Ground-state positivity for a compass model on a triangle with a tail

Each site has a spin ½ with Pauli matrices X, Y, Z, and a string is a product of these. Without a trial state, bound ⟨O⟩ from below in every ground state, for
  (a) H = X₁X₂ + Y₁Y₃ + Z₂Z₃ − 3X₃X₄
    O = −Y₁Y₃
  (b) H = X₁X₂ + Z₁Z₃ + Y₂Y₃ + 2X₃X₄
    O = −Z₁Z₃

Lower bounds are rounded down. Percentages come from the rounded numbers as printed.

(a) No operator A can lower a ground state's energy E₀, so ⟨A†[H, A]⟩ = ⟨A†(H − E₀)A⟩ ≥ 0. Write Re for the Hermitian part. A commutator with H has mean 0 in any eigenstate. Take
  A₁ = 2X₂ + X₁Z₂Z₃ − 2X₁X₃X₄
    [H, A₁] = 2iY₂Z₃ + 2iX₁Z₂Y₃X₄
    Re(A₁†[H, A₁]) = 2X₁X₂ + 2X₃X₄
  A₂ = Z₃ − iY₃X₄
    [H, A₂] = 2iY₁X₃ − 2Z₂X₃X₄ + 6iY₃X₄ − 6Z₃
    Re(A₂†[H, A₂]) = −12 + 12X₃X₄ − 2Y₁Y₃ − 2Z₂Z₃
  i[H, Z₁X₂Y₃]/2 = Y₁Y₃ − X₁X₂ + 3Z₁X₂Z₃X₄, whose mean is 0
  i[H, Y₁Z₂X₃]/2 = Z₂Z₃ − Y₁Y₃, whose mean is 0
  i[H, Y₁Z₃X₄]/2 = −Z₁X₂Z₃X₄ − X₃X₄ − 3Y₁Y₃, whose mean is 0
Let W = 9Re(A₁†[H, A₁]) + 4Re(A₂†[H, A₂]) + 22(i[H, Z₁X₂Y₃]/2) + 8(i[H, Y₁Z₂X₃]/2) + 66(i[H, Y₁Z₃X₄]/2), and compare it with O term by term:
operator | coefficient in W | in 192·O
Y₁Y₃ | 4·(−2) + 22 + 8·(−1) + 66·(−3) = −192 | −192
X₁X₂ | 9·2 + 22·(−1) = −4 | 0
X₃X₄ | 9·2 + 4·12 + 66·(−1) = 0 | 0
Z₂Z₃ | 4·(−2) + 8 = 0 | 0
Z₁X₂Z₃X₄ | 22·3 + 66·(−1) = 0 | 0
1 | 4·(−12) = −48 | 0
So 192·O = W + 48 + 4X₁X₂. As ⟨W⟩ ≥ 0 and no string's mean exceeds 1 in size, ⟨O⟩ ≥ (48 − 4)/192 = 11/48 ≥ 0.2291.

Numerically (uncertified) the least mean is 0.236, of which the bound proves 97%.

(b) Take
  A₁ = 3X₂ + 2X₁Y₂Y₃ + 3X₁X₃X₄
    [H, A₁] = −2iZ₂Y₃ + 2iX₁Y₂Z₃X₄
    Re(A₁†[H, A₁]) = 4X₁X₂ − 4X₃X₄
  A₂ = 4Y₃ + iZ₁X₃ − 4iZ₃X₄
    [H, A₂] = 2Y₁X₂X₃ − 8iZ₁X₃ − 18Y₃ + 2Z₁Y₂Z₃ + 8Y₂X₃X₄ + 16iZ₃X₄
    Re(A₂†[H, A₂]) = −144 − 2X₁X₂ − 50Z₁Z₃ − 34Y₂Y₃ − 136X₃X₄ − 8Y₁X₂Y₃X₄
  i[H, Y₁X₂Z₃]/2 = −Z₁Z₃ + X₁X₂ + 2Y₁X₂Y₃X₄, whose mean is 0
  i[H, Z₁Y₂X₃]/2 = −Y₂Y₃ + Z₁Z₃, whose mean is 0
  i[H, Z₁Y₃X₄]/2 = Y₁X₂Y₃X₄ + X₃X₄ − 2Z₁Z₃, whose mean is 0
Let W = 32Re(A₁†[H, A₁]) + Re(A₂†[H, A₂]) − 127(i[H, Y₁X₂Z₃]/2) − 34(i[H, Z₁Y₂X₃]/2) + 262(i[H, Z₁Y₃X₄]/2):
operator | in W | in 481·O
Z₁Z₃ | −50 − 127·(−1) − 34 + 262·(−2) = −481 | −481
X₁X₂ | 32·4 − 2 − 127 = −1 | 0
X₃X₄ | 32·(−4) − 136 + 262 = −2 | 0
Y₂Y₃ | −34 − 34·(−1) = 0 | 0
Y₁X₂Y₃X₄ | −8 − 127·2 + 262 = 0 | 0
1 | −144 | 0
So 481·O = W + 144 + X₁X₂ + 2X₃X₄. Thus ⟨O⟩ ≥ (144 − 1 − 2)/481 = 141/481 ≥ 0.2931.

Numerically the least mean is 0.302, of which the bound proves 97%.